Ground-state phase diagram of the Ising model on the flattened diamond lattice

The infinite flattened diamond lattice has sites (0,0,0), (1,1,1), repeated with periods (0,0,4), (2,0,2) and (0,2,2), with metric R² = 7x² + 7y² + z². Each site has a spin σ = ±1, and H = Σ J σᵢσⱼ − Σ h σᵢ, counting each pair once, with couplings labelled by symmetry class.

class | R² | example | pairs per site
1 | 15 | (0,0,0) to (1,1,1) | 2
2 | 16 | (0,0,0) to (0,0,4) | 1
4 | 32 | (0,0,0) to (2,0,2) | 4

Bound the ground-state energy per site, E₀, for all real J₁, J₂, J₄ and h.

With spatial averages M = ⟨σ⟩ and C = ⟨σᵢσⱼ⟩, the energy per site is E = −hM + 2J₁C₁ + J₂C₂ + 4J₄C₄. An inequality that holds in every state of a small cluster can be averaged over all the cluster's symmetry images. That makes it a linear constraint on these moments in any configuration, periodic or not. Below, a, b, c, … are the values on a cluster's sites, in order, and brackets give the classes of their pairs. A star marks the image under reversal of all spins.

On the pair a (0,0,0), b (2,0,2) [in class 4], L₁ = ⟨(1−a)(1−b)⟩ = 1 − 2M + C₄ ≥ 0.
On (0,0,0), (0,0,4) [in class 2], L₂ = ⟨(1−a)(1−b)⟩ = 1 − 2M + C₂ ≥ 0.
On (0,0,0), (1,1,1) [in class 1], L₃ = ⟨(1−a)(1−b)⟩ = 1 − 2M + C₁ ≥ 0.
On the triangle a (0,0,0), b (1,1,1), c (2,0,2) [ab, bc in class 1; ac in 4], ⟨(a−b+c)²⟩ = 3 − 4C₁ + 2C₄ ≥ 1, as the sum is odd, so L₄ = 1 − 2C₁ + C₄ ≥ 0.
On (0,0,0), (2,0,2), (0,0,4) [ac in 2; ab, bc in 4], (a−b+c)² ≥ 1 gives L₅ = 1 + C₂ − 2C₄ ≥ 0.
On the sites of L₅, (a+b+c)² ≥ 1 gives L₆ = 1 + C₂ + 2C₄ ≥ 0.
On the sites of L₄, (a+b+c)² ≥ 1 gives L₇ = 1 + 2C₁ + C₄ ≥ 0.
On a (0,0,0), b (1,1,1), c (2,0,2), d (1,−1,3), e (0,0,4), add these lines, whose means follow the arrows:
  −(a + e) − 2(b + c + d) → −8M
  2(ab + bc + cd + de) → 8C₁
  −2ae → −2C₂
  2bd + ac + ce → 4C₄
Over 2⁵ states the least sum is −6, so L₈ = 3 − 4M + 4C₁ − C₂ + 2C₄ ≥ 0.

These and their starred images, with the obvious 1 − C₂ ≥ 0, enclose a polytope with 14 vertices, listed here up to reversal. As E is linear, its least value at a vertex bounds E₀ from below.

vertex | k with Lₖ = 0 | M | C₁ | C₂ | C₄ | E
I | 1, 2, 3, 4, 5 | 1 | 1 | 1 | 1 | 2J₁ + J₂ + 4J₄ − h
II | 3, 3*, 5, 7, 8, 8* | 0 | −1 | 1 | 1 | J₂ + 4J₄ − 2J₁
III | 1, 3, 8 | 1/2 | 0 | 1 | 0 | (2J₂ − h)/2
IV | 2, 2*, 4, 5, 6 | 0 | 1/2 | −1 | 0 | J₁ − J₂
V | 1, 1*, 4, 6, 7, 8, 8* | 0 | 0 | 1 | −1 | J₂ − 4J₄
VI | 2, 2*, 5, 6, 7 | 0 | −1/2 | −1 | 0 | −J₁ − J₂
VII | 1, 2, 4, 6 | 1/3 | 1/3 | −1/3 | −1/3 | (2J₁ − J₂ − 4J₄ − h)/3
VIII | 1, 2, 3, 6, 7, 8 | 1/3 | −1/3 | −1/3 | −1/3 | (−2J₁ − J₂ − 4J₄ − h)/3
IX | 2, 3, 5, 7 | 1/5 | −3/5 | −3/5 | 1/5 | (4J₄ − 6J₁ − 3J₂ − h)/5

Periodic structures realize these:
I: σ = +1 everywhere.
II: σ = −1 only where x ≡ 0 mod 2 (2-site cell).
III: σ = −1 only where z ≡ 0 mod 4 (4-site cell).
IV: σ = −1 only where x + y − z ≡ 0, 1 mod 8 (4-site cell).
V: σ = −1 only where z ≡ 0, 3 mod 4 (4-site cell).
VI: σ = −1 only where x + y − z ≡ 0, 5 mod 8 (4-site cell).
VII: σ = −1 only where z ≡ 0, 5 mod 6 (6-site cell).
VIII: σ = −1 only where z ≡ 0 mod 3 (6-site cell).
IX: σ = −1 only where z ≡ 0, 2 mod 5 (10-site cell).

As all 14 are realized, the bound is always exact. A realized vertex is a ground state wherever no adjacent vertex (in brackets) is lower, for example:
VII: 2J₁ + 2J₂ + 8J₄ ≥ h (I), J₁ + 4J₄ + h ≥ 2J₂ (IV), 4J₂ + h ≥ 2J₁ + 8J₄ (V), J₁ ≤ 0 (VIII).
VIII: 4J₁ + 2J₂ + 8J₄ ≥ h (I), 4J₂ + 16J₄ + h ≥ 4J₁ (II), 4J₁ + 8J₂ + 8J₄ ≥ h (III), 2J₁ + 4J₂ + h ≥ 8J₄ (V), 4J₄ + h ≥ J₁ + 2J₂ (VI), J₁ ≥ 0 (VII), 16J₄ + h ≥ 4J₁ + 2J₂ (IX).
IX: 4J₁ + 2J₂ + 4J₄ ≥ h (I), 8J₂ + 16J₄ + h ≥ 4J₁ (II), J₁ + h ≥ 2J₂ + 4J₄ (VI), 4J₁ + 2J₂ ≥ 16J₄ + h (VIII).

The last table starts from the box in which each moment has its own range, and admits the Lₖ by cluster size. It counts the region's vertices and those that a structure realizes. The searches whose results were kept took 0.02 s, with candidate clusters and inequalities already listed.

inequalities | vertices | realized | relative volume
none | 16 | 2 | 10.2
up to 2 sites | 9 | 3 | 2.56
up to 3 sites | 14 | 12 | 1.02
up to 5 sites | 14 | 14 | 1.00